Ten bosons on Haldane's sphere at 2l = 8 with softened Coulomb repulsion

N = 10 bosons share the 9 orbitals of one Landau level on a sphere, a finite shell with l = 4. That is the value 2l = N − 2 of the Moore–Read ν = 1 state. With n_m the number of pairs of angular momentum 2l − m (m even), and Haldane's pseudopotentials V_m as coefficients,
H = 0.2943 n₀ + 0.2483 n₂ + 0.2243 n₄ + 0.2118 n₆ + 0.207 n₈.
These are the rounded values for 1/√(r² + 9) (in units of e²/εℓ) in the n = 0 Landau level, with r the chord in magnetic lengths ℓ and radius √4. There is no neutralizing background. Bound the ground-state energy E.

Bounds are rounded outwards (lower ones down, upper ones up), and the certificate's constant down. Gaps come from the printed numbers, and the shares of the excess are rounded to sum to 100%.

The 5 numbers n_m ≥ 0 sum to 45. Spread evenly over the pair states they give 11.516, the mean energy of all 43,758 states. The occupations 300040003 of the L_z orbitals give E ≤ 11.134. An unrestricted condensate (70 ms) gives E ≤ 11.251. The best vector in 1,514 occupation states (30 ms) gives E ≤ 10.968. Gaps to the best upper bound are given as shares of the 0.548 gained below that mean.

Minimizing ⟨H⟩ over mean n_m, under conditions that every state obeys, bounds E from below. The rank-k density multipole has the square G_k = 10 + 2 Σ R_k(m) n_m ≥ 0, where the 6j symbol in R_k(m) = 9(−1)^m{4 4 8−m; 4 4 k} makes it a polynomial in x = (8 − m)(9 − m)/40 − 1: R₁ = x, R₂ = (120 x² + 3 x − 40)/77.
With G₁ alone, the minimum 10.857 has n₂ = 350/11 and n₄ = 145/11, where R₁ ≈ 0.050, −0.500 and G₁ = 0. Dually, with rounded multipliers, every V_m ≥ 0.2461 + 0.0436 R₁, and Σ R_k n_m ≥ −5, so E ≥ 45·0.2461 − 5·0.0436 ≥ 10.856.
With G₁ and G₂ alone, the minimum 10.948 has n₀ = 295/81, n₂ = 860/27 and n₈ = 770/81, where R₂ ≈ 0.509, −0.514, 1.000 and G₁ = G₂ = 0. Dually, again with rounded multipliers, every V_m ≥ 0.2497 + 0.0506 R₁ + 0.0078 R₂, so E ≥ 45·0.2497 − 5·0.0584 ≥ 10.944.
With G₁, …, G₃ alone, the minimum 10.955 has n₀ ≈ 5.01, n₂ ≈ 27.37, n₄ ≈ 1.00 and n₆ ≈ 11.62, where R₃ ≈ 0.255, −0.155, 0.474, −0.217 and G₁ = G₂ = G₃ = 0.
Each row gives the bound, and the multipole that its minimum violates most, both from unrounded n_m.
conditions | E ≥ | gap | worst multipole | time
G_k, k ≤ 1 | 10.857 | 20% | G₂ = −27 | <1 ms
G_k, k ≤ 2 | 10.948 | 3.6% | G₃ = −17 | <1 ms
G_k, k ≤ 3 | 10.955 | 2.4% | all ≥ 0 | <1 ms
Onsager's choice, subtracting the potential's own multipole expansion, gives 10.952 (gap 2.9%).

A rounded certificate for the full linear program subtracts
0.02501 G₁ + 0.00395 G₂ + 0.00051 G₃
from H, leaving the constant −0.29470 and pair energies ≥ 0.25000. So E ≥ 45·0.25000 − 0.29470 ≥ 10.955. The best trial state's excess of 0.013 over that sits, by unrounded values, in G₂ (55%) and G₃ (40%), with the other 5% in smaller terms.

In all, 10.955 ≤ E ≤ 10.968.

The mean n_m at each optimum, and the structure factor from all the unrounded n_m (uncertified):
m | x | spread evenly | linear program | best trial
0 | 0.80 | 17.00 | 5.01 | 6.45
2 | 0.05 | 13.00 | 27.37 | 21.98
4 | −0.50 | 9.00 | 1.00 | 8.64
6 | −0.85 | 5.00 | 11.62 | 6.64
8 | −1.00 | 1.00 | 0 | 1.30
G_k/10 for k = 1, …, 8, linear program: 0, 0, 0, 2.68, 4.28, 1.03, 1.96, 2.23.
Best trial: 0.00, 0.16, 0.92, 2.37, 2.70, 2.13, 1.99, 2.13.

Adding ⟨H⟩ ≤ 10.968 and extremizing each quantity proves that every ground state has 5.00 ≤ ⟨n₀⟩ ≤ 7.66, 15.60 ≤ ⟨n₂⟩ ≤ 27.44, 8.03 ≤ ⟨G₅⟩ ≤ 42.83 and G₁ ≤ 0.488. As L(L + 1) = 20 G₁, its angular momentum is L ≤ 2, out of a possible 40.